Delsarte–Yudin and Cohn–Woo three-point bounds for 69 particles on the sphere S⁸ with the inverse-cube repulsion 1/r³

N = 69 classical particles lie on the unit sphere in ℝ⁹, and r is the chord between two. The energy E sums 1/r³ over all 2346 pairs, and E₀ is its minimum.

Bounds are rounded outwards (lower ones down, upper ones up). The percentages that pairs and triples leave or close come from the printed bounds, and shares of the slack are rounded so that they add up.

With t = x·y = 1 − r²/2, a pair has f(t) = 1/(2 − 2t)^(3/2). The zonal polynomials of S⁸ are P₁ = t, P₂ = (9t² − 1)/8, P₃ = (11t³ − 3t)/8, P₄ = (143t⁴ − 66t² + 3)/80, P₅ = (39t⁵ − 26t³ + 3t)/16, … By the addition theorem, each structure factor S_k = 1 + (2/69) Σ_pairs P_k(t) is a sum of squares. For h = Σ c_k P_k,
E = 2380.5 c₀ − 34.5 h(1) + Σ_pairs (f − h) + 34.5 Σ_(k≥1) c_k S_k,
so E₀ ≥ 2380.5 c₀ − 34.5 h(1) if h ≤ f and c₁, c₂, … ≥ 0.

Where should h touch f? The uniform moments are ⟨t^j⟩ = 0, 1/9, 0, 1/33, 0, … If S₁ to S_m vanished, a particle's 68 partners would have Σ t^j = 69⟨t^j⟩ − 1 = −1, 20/3, −1, 12/11, −1, … up to j = m. Rule m, the Gauss or Radau quadrature for these sums, puts w partners at each root t of a polynomial. As f's derivatives are nonnegative, its Hermite interpolant there is an h ≤ f. Each has c_k ≥ 0, and proves E₀ ≥ 34.5 Σ w f. The last column is the rule's own 1 + Σ w P_(m+1)(t), which no real configuration can make negative. All entries are calculated from the unrounded t and w.
m | polynomial | t (w) | f(t) | lower bound | S_(m+1)
1 | 68t + 1 | −0.015 (68) | 0.3459 | 811 | −7.5
2 | (t + 1)(201t − 17) | −1 (6.22), 0.085 (61.78) | 0.1250, 0.4037 | 887.1 | −7.1
3 | 177t² + 24t − 17 | −0.385 (28.31), 0.249 (39.69) | 0.2169, 0.5437 | 956.37 | −0.56
4 | (t + 1)(187t² + 14t − 17) | −1 (0.49), −0.341 (30.43), 0.266 (37.08) | 0.1250, 0.2276, 0.5627 | 960.82 | 1.0
At m = 5, 55t³ + 132t² + 9t − 12 has a root outside (−1, 1). Rule 4 has S₆ = 2.6, S₇ = 0.17, S₈ = 0.94, S₉ = 0.67, S₁₀ = 1.7, and nothing negative up to k = 18, so by duality those degrees add nothing.

For an explicit h of degree 4, round the nodes to −1, −0.35, −0.35, 0.25, 0.25 (doubled where h is tangent). Calculated unrounded and shown to 5 decimals, f's divided differences are
order 0: 0.125, 0.2254, 0.2254, 0.54433, 0.54433
order 1: 0.15446, 0.25044, 0.53155, 1.08866
order 2: 0.14767, 0.46851, 0.92852
order 3: 0.25668, 0.76668
order 4: 0.408
h = 0.125 + 0.15446(t + 1) + 0.14767(t + 1)(t + 0.35) + 0.25668(t + 1)(t + 0.35)² + 0.408(t + 1)(t + 0.35)²(t − 0.25)
= 0.35009 + 0.53101t + 0.7462t² + 0.84828t³ + 0.408t⁴
= 0.44537 + 0.76236 P₁ + 0.83067 P₂ + 0.61693 P₃ + 0.22825 P₄.
Here f − h = (t + 1)(t + 0.35)²(t − 0.25)² f⁽⁵⁾(ξ)/120 ≥ 0, h(1) = 2.88358 and E₀ ≥ 960.7.

Could real particles follow rule 4? Call its shells A, B, C. The polynomials ℓ_a = Σ ℓ_ak P_k that are 1 on shell a and 0 on the others are 0.0242 + 0.0897 P₁ + 1.0655 P₂, 0.3879 − 1.8327 P₁ − 2.2206 P₂, 0.5879 + 1.743 P₁ + 1.1551 P₂. Sums of their products would be uniform averages, so a pair in shell c, at t, would carry 69 Σ ℓ_ak ℓ_bk P_k(t)/n_k − ℓ_a(1)δ_bc − ℓ_b(1)δ_ac triangles with the other sides a and b, where n_k = 1, 9, 44 counts harmonics. The table uses the unrounded t and ℓ, and takes each triangle on one of its sides.
ab on c | Gram determinant | count
AA on A | −4 | −0.6
AB on A | −1.799 | 1.864
AC on A | −0.538 | −1.773
BB on A | −0.466 | −7.634
BC on A | −0.006 | 36.203
CC on A | −0.284 | 2.646
BB on B | 0.571 | 8.973
BC on B | 0.758 | 20.582
CC on B | 0.693 | 15.909
CC on C | 0.825 | 22.983
The count is negative for AA on A, AC on A and BB on A. The count is positive, although a negative determinant forbids the triangle, for AB on A, BC on A and CC on A.

For three distinct particles x, y, z let u = x·y, v = x·z, p = y·z − uv and q = (1 − u²)(1 − v²). The zonal polynomials of the azimuths about x become Q₀ = 1, Q₁ = p, Q₂ = (8p² − q)/7, Q₃ = (10p³ − 3pq)/7, Q₄ = (40p⁴ − 20p²q + q²)/21, Q₅ = (56p⁵ − 40p³q + 5pq²)/21, … Averaged over triples, M_k[i, j] = 67⟨u^i v^j Q_k⟩ + ⟨u^(i+j) (1 − u²)^k⟩ is positive semidefinite, by the same addition theorem, and the Gram determinant requires q ≥ p². A semidefinite program adds this up to total degree D, and interval arithmetic verifies its bound.
D | moments | nearest shells t (w) with w > 0.06, uncertified | lower bound | seconds
8 | 40 | −1 (0.4), −0.78 (0.2), −0.34 (30.4), 0.27 (37) | 961.21 | 0.3
10 | 66 | −1 (0.2), −0.85 (0.6), −0.35 (24.5), −0.23 (6.3), 0.27 (36.3) | 961.73 | 0.8
12 | 101 | …, −0.89 (0.2), −0.56 (3.7), −0.3 (27.4), 0.06 (1.5), 0.28 (35) | 962.12 | 3.0
14 | 146 | …, −0.57 (2.5), −0.33 (25.9), −0.12 (3.1), 0.15 (3.7), 0.28 (32.4) | 962.36 | 11
16 | 203 | …, −0.4 (6.7), −0.29 (21.7), 0.04 (1.3), 0.24 (17), 0.3 (18.4) | 962.40 | 32

The best of 1000 numerical descents has, numerically, 33 kinds of site, with t from −0.975 to 0.417. Its verified energy gives 962.40 ≤ E₀ ≤ 964.74. Random positions average 1137.5, so the correlation energy (the amount that the upper bound saves) is 172.8. Pairs alone leave 2.3% of the correlation energy. Triples close 9.9% of that at D = 8, 23.2% at D = 10, 33.2% at D = 12, 39.3% at D = 14 and 40.3% at D = 16, leaving 1.4%.

At D = 12 the gain over pairs (uncertified) falls to 32% without M₁, 50% without M₂ and 29% without M₃. It stays above 95% without any one of q ≥ p², M₀, M₄ and M₅. These tests don't cover the other constraints. At D = 16, S₁ to S₆ are 0, 0.00045, 0, 0.046, 1.2, 2.2 in the relaxed optimum (where 0 means under 10⁻⁴) and 4.8×10⁻⁷, 0.00071, 0.0053, 0.072, 1.4, 1.7 in the trial. On the trial, the certificate's slack comes from penalized triangles (34%), M₃ (33%), M₂ (13%), M₄ (13%) and smaller terms (7%). No pair's slack can exceed the gap, so interval bounds on it show that a ground state has every r ≥ 0.38.